XY chain of six spins with a staggered mode

With Pauli matrices X, Y, Z, and no cut-off on the quanta, whose energy is the unit,
H = h + a†a + gV(a + a†), g = 0.3,
h = −0.25(X₁X₂ + Y₁Y₂ + X₂X₃ + Y₂Y₃ + X₃X₄ + Y₃Y₄ + X₄X₅ + Y₄Y₅ + X₅X₆ + Y₅Y₆),
V = Z₁ − Z₂ + Z₃ − Z₄ + Z₅ − Z₆.
Enclose the lowest energy E.

Bounds are rounded outwards (lower ones down, upper ones up). Gaps come from the printed numbers.

h has the lowest level −1.747. With |A|² = A†A, dropping |a + gV|² leaves h − 0.09V² ≥ −3.733, where
V² = 6 − 2(Z₁Z₂ − Z₁Z₃ + Z₁Z₄ − Z₁Z₅ + Z₁Z₆ + Z₂Z₃ − Z₂Z₄ + Z₂Z₅ − Z₂Z₆ + Z₃Z₄ − Z₃Z₅ + Z₃Z₆ + Z₄Z₅ − Z₄Z₆ + Z₅Z₆).
The bound ignores the commutators
C = [h, V] = −i(X₁Y₂ − Y₁X₂ − X₂Y₃ + Y₂X₃ + X₃Y₄ − Y₃X₄ − X₄Y₅ + Y₄X₅ + X₅Y₆ − Y₅X₆),
D = [V, C] = 4(X₁X₂ + Y₁Y₂ + X₂X₃ + Y₂Y₃ + X₃X₄ + Y₃Y₄ + X₄X₅ + Y₄Y₅ + X₅X₆ + Y₅Y₆),
C†C = 10 − 2(Z₁Z₂ − X₁X₃ − Y₁Y₃ + Z₂Z₃ − X₂X₄ − Y₂Y₄ + Z₃Z₄ − X₃X₅ − Y₃Y₅ + Z₄Z₅ − X₄X₆ − Y₄Y₆ + Z₅Z₆) + 2(X₁Y₂X₃Y₄ − X₁Y₂Y₃X₄ − Y₁X₂X₃Y₄ + Y₁X₂Y₃X₄ − X₁Y₂X₄Y₅ + X₁Y₂Y₄X₅ + Y₁X₂X₄Y₅ − Y₁X₂Y₄X₅ + X₁Y₂X₅Y₆ − X₁Y₂Y₅X₆ − Y₁X₂X₅Y₆ + Y₁X₂Y₅X₆ + X₂Y₃X₄Y₅ − X₂Y₃Y₄X₅ − Y₂X₃X₄Y₅ + Y₂X₃Y₄X₅ − X₂Y₃X₅Y₆ + X₂Y₃Y₅X₆ + Y₂X₃X₅Y₆ − Y₂X₃Y₅X₆ + X₃Y₄X₅Y₆ − X₃Y₄Y₅X₆ − Y₃X₄X₅Y₆ + Y₃X₄Y₅X₆).

Eigenstates have ⟨[H, Va]⟩ = ⟨(C − V)a − gV²⟩ = 0. Adding cg times this and its adjoint turns the square into |a + g(1 − c)V − gcC|², and leaves h − g²[(1 + c²)V² − c(1 − c)D + c²C†C]. Its lowest level, a lower bound on E for any c, is at least −3.696 at c = 0.03, −3.677 at 0.05, −3.653 at 0.1, −3.660 at 0.15 and −3.698 at 0.2 (near the best of eleven values tried, 20 ms in all). For c = 0.1 the operator is
h − 0.0909V² + 0.0081D − 0.0009C†C = −0.5544 − 0.2176(X₁X₂ + Y₁Y₂ + X₂X₃ + Y₂Y₃ + X₃X₄ + Y₃Y₄ + X₄X₅ + Y₄Y₅ + X₅X₆ + Y₅Y₆) + 0.1836(Z₁Z₂ + Z₂Z₃ + Z₃Z₄ + Z₄Z₅ + Z₅Z₆) − 0.0018(X₁X₃ + Y₁Y₃ + X₂X₄ + Y₂Y₄ + X₃X₅ + Y₃Y₅ + X₄X₆ + Y₄Y₆) − 0.1818(Z₁Z₃ − Z₁Z₄ + Z₁Z₅ − Z₁Z₆ + Z₂Z₄ − Z₂Z₅ + Z₂Z₆ + Z₃Z₅ − Z₃Z₆ + Z₄Z₆) − 0.0018(X₁Y₂X₃Y₄ − X₁Y₂Y₃X₄ − Y₁X₂X₃Y₄ + Y₁X₂Y₃X₄ − X₁Y₂X₄Y₅ + X₁Y₂Y₄X₅ + Y₁X₂X₄Y₅ − Y₁X₂Y₄X₅ + X₁Y₂X₅Y₆ − X₁Y₂Y₅X₆ − Y₁X₂X₅Y₆ + Y₁X₂Y₅X₆ + X₂Y₃X₄Y₅ − X₂Y₃Y₄X₅ − Y₂X₃X₄Y₅ + Y₂X₃Y₄X₅ − X₂Y₃X₅Y₆ + X₂Y₃Y₅X₆ + Y₂X₃X₅Y₆ − Y₂X₃Y₅X₆ + X₃Y₄X₅Y₆ − X₃Y₄Y₅X₆ − Y₃X₄X₅Y₆ + Y₃X₄Y₅X₆).

The adiabatic bound works with the coordinate q = (a + a†)/2 instead. The zero-point energy of an oscillator of frequency κ gives a†a ≥ (1 − κ²)q² − (1 − κ)/2, and what is left can be minimized at each q. The lowest level of h + 0.6qV is concave in q, so it lies above its chords, and its slope is at most 3.6 in size. At q = 0, ±0.4, …, ±2.4 it is at least −1.747, −2.337, −3.447, −4.725, −6.073, −7.454, −8.853. With κ = 0.1 the worst piece is −0.549 − 3.4525q + 0.99q² − 0.45, at q ≈ 1.744, so E ≥ −4.010. A finer and wider grid gives −4.006 at κ = 0.1, and a coherent state at q = 1.7 gives E ≤ −3.525.

Ritz gives −2.289 with 1 quantum, −2.720 with 2, −3.253 with 4, −3.532 with 8 and −3.5473080 with 16. From below, E ≥ x if every 64×64 pivot Fₙ = h + n − x − (n + 1)g²VFₙ₊₁⁻¹V is positive, where a completed square shows Fₙ ≥ n/2 for large n. With that and Ritz at 28 quanta, E is in [−3.5473084, −3.5473083] (0.1 s). Relative to the shift from h's level (≈ 1.80) the gaps are 10% (square), 5.9% (commutator) and 25% (adiabatic).

uncertified means | h | V² | D | C†C
lowest level at c = 0 | −0.99 | 30.52 | 15.77 | 12.61
at c = 0.1 | −0.86 | 31.85 | 13.71 | 13.24
Ritz state, with ⟨a†a⟩ ≈ 2.9 | −0.61 | 33.43 | 9.72 | 19.93

As g varies, with the lower bounds on the left:
g | square | commutator (c) | adiabatic (κ) | E | coherent state
0.075 | −1.818 | −1.800 (0.25) | −1.830 (0.85) | [−1.783, −1.782] | −1.746
0.15 | −2.069 | −2.001 (0.2) | −2.106 (0.45) | [−1.927, −1.926] | −1.767
0.225 | −2.643 | −2.541 (0.2) | −2.774 (0.15) | [−2.399, −2.398] | −2.316
0.3 | −3.733 | −3.653 (0.1) | −4.006 (0.1) | [−3.548, −3.547] | −3.525
0.45 | −7.500 | −7.465 (0.05) | −7.912 (0.05) | [−7.423, −7.422] | −7.417
0.6 | −13.075 | −13.056 (0.03) | −13.533 (0) | [−13.034, −13.033] | −13.024